Bounds on the spin states of a linear bridge between two e_g² ions

The cluster has five orbitals and six electrons, with model parameters in eV:
- ions A and B: orbitals z² and x²−y² at ε = −4.4, with x²−y² raised by 1; U = 4, J = 0.8
- ligand L: orbital z at ε = −3; U = 3
Each atom has Σ εᵢnᵢ + U Σ nᵢ↑nᵢ↓, plus Kanamori's (U − 5J/2)nᵢnⱼ − 2J Sᵢ·Sⱼ + J(c†ᵢ↑c†ᵢ↓cⱼ↓cⱼ↑ + h.c.) for each pair of its orbitals. The hopping −t Σσ (c†ᵢσ cⱼσ + h.c.) has t = 0.8 for A(z²)–L(z) and B(z²)–L(z).

E(S) is this finite model's lowest energy with total spin S, measured from −15.4 eV, the rounded minimum without hopping. Which spin is lowest, and how much of the Hilbert space does a proof need?

Bounds are rounded outwards (lower ones down, upper ones up, after a tiny safety margin that can shift even round values). Unless stated otherwise, differences and percentages come from the printed numbers, and those marked ≤ are rounded up.

Write n(s) for an atom with n electrons and spin s. The atomic multiplets used below are
- A and B: 1(1/2) at −3.4; 2(1) at −6.2; 2(0) at −4.6; 3(1/2) at −4.2
- L: 0(0) at 0; 1(1/2) at −3; 2(0) at −3

Sort the states of spin S into classes by the multiplet on each atom, merging classes that differ by a symmetry of the bond pattern. If a state's parts have lengths xₖ, then ⟨H⟩ ≥ Σ fₖxₖ² − 2Σ τₖₗxₖxₗ, where fₖ is class k's atomic energy and τₖₗ, for l < k, is the norm of the hopping between two classes. So this comparison matrix's lowest eigenvalue bounds E(S) from below. H also conserves the parity of the electron count in each of {A(z²), L(z), B(z²)}, A(x²−y²) and B(x²−y²), so each parity sector can have its own matrix, and E(S) is at least the least of their bounds. Numerically a lowest state lies in (even, odd, odd) for S = 0, 1 and 2. There the matrix has six classes for S = 0, six classes for S = 1 and two classes for S = 2.

class | A L B | f | τ to earlier rows, S = 0 | τ to earlier rows, S = 1 | τ to earlier rows, S = 2 | x² at the bound, S = 0 | true weight
1 | 2(1) 2(0) 2(1) | 0 | – | – | – | 0.770 | 0.770
2 | 2(1) 2(0) 2(0) | 1.6 | no such state | – | no such state | – | –
3 | 3(1/2) 1(1/2) 2(1) | 2 | 1.13 to 1 | 1.13 to 1, 0.800 to 2 | 1.13 to 1 | 0.213 | 0.213
4 | 2(0) 2(0) 2(0) | 3.2 | – | no such state | no such state | 0.00009 | 0.00009
5 | 3(1/2) 1(1/2) 2(0) | 3.6 | 1.13 to 4 | 0.800 to 2 | no such state | 0.001 | 0.001
6 | 3(1/2) 2(0) 1(1/2) | 4.8 | 0.980 to 3, 0.566 to 5 | 0.980 to 3, 0.566 to 5 | no such state | 0.008 | 0.008
7 | 3(1/2) 0(0) 3(1/2) | 7 | 1.39 to 3, 0.800 to 5 | 1.39 to 3, 0.800 to 5 | no such state | 0.008 | 0.008

With their entries unrounded, the matrices' lowest eigenvalues are at least −0.5958, −0.6751 and −0.5100. Next, keep all states below a cut in f. Alone they give an upper bound. Keeping their coupling to the rest, whose own block is replaced by floors from its comparison matrix, gives a lower bound. For S = 0 the cuts keep 1, 6, 31 and 42 of 50 states. The last row is a verified diagonalization, and the others took 0.1 s in all.

method | E(0) | E(1) | E(2)
classes by charge alone | ≥ −1.077 | ≥ −0.889 | ≥ −0.510
classes by multiplet | ≥ −0.596 | ≥ −0.676 | ≥ −0.510
classes by multiplet and parity | ≥ −0.596 | ≥ −0.676 | ≥ −0.510
cut at 1 eV | [−0.596, 0.001] | [−0.676, 0.001] | [−0.510, 0.001]
cut at 3 eV | [−0.596, −0.509] | [−0.573, −0.509] | [−0.510, −0.509]
cut at 6 eV | [−0.596, −0.542] | [−0.570, −0.531] | [−0.510, −0.509]
cut at 10 eV | [−0.596, −0.595] | [−0.570, −0.569] | [−0.510, −0.509]
all states | [−0.5958, −0.5957] | [−0.5700, −0.5699] | [−0.5100, −0.5099]

For S = 0 the multiplet bound in the sector shown is tight to 10⁻⁶ eV before rounding. The ground state is a singlet, and the triplet is 25.7 to 25.9 meV higher. Given its upper bound, the rows down to the cut at 3 eV already exclude the other spins shown. Comparing the bounds by multiplet and parity with each other would wrongly favour S = 1. Successive intervals from S = 0 are in the ratio 1 : 2.33, where a Heisenberg coupling gives 1 : 2 and pure double exchange gives equal ones.

With every hopping scaled, the bound by multiplet and parity and a numerical eigenvector give these brackets.

factor | E(0) | E(1) | E(2) | width/|E(0)|
0.25 | [−0.03980, −0.03979] | [−0.04029, −0.03960] | [−0.03924, −0.03923] | ≤0.03%
0.5 | [−0.15686, −0.15685] | [−0.1641, −0.1542] | [−0.14892, −0.14891] | ≤0.01%
1.5 | [−1.25027, −1.25026] | [−1.480, −1.184] | [−0.96978, −0.96977] | ≤0.01%
2 | [−2.05573, −2.05572] | [−2.456, −1.962] | [−1.47387, −1.47386] | ≤0.01%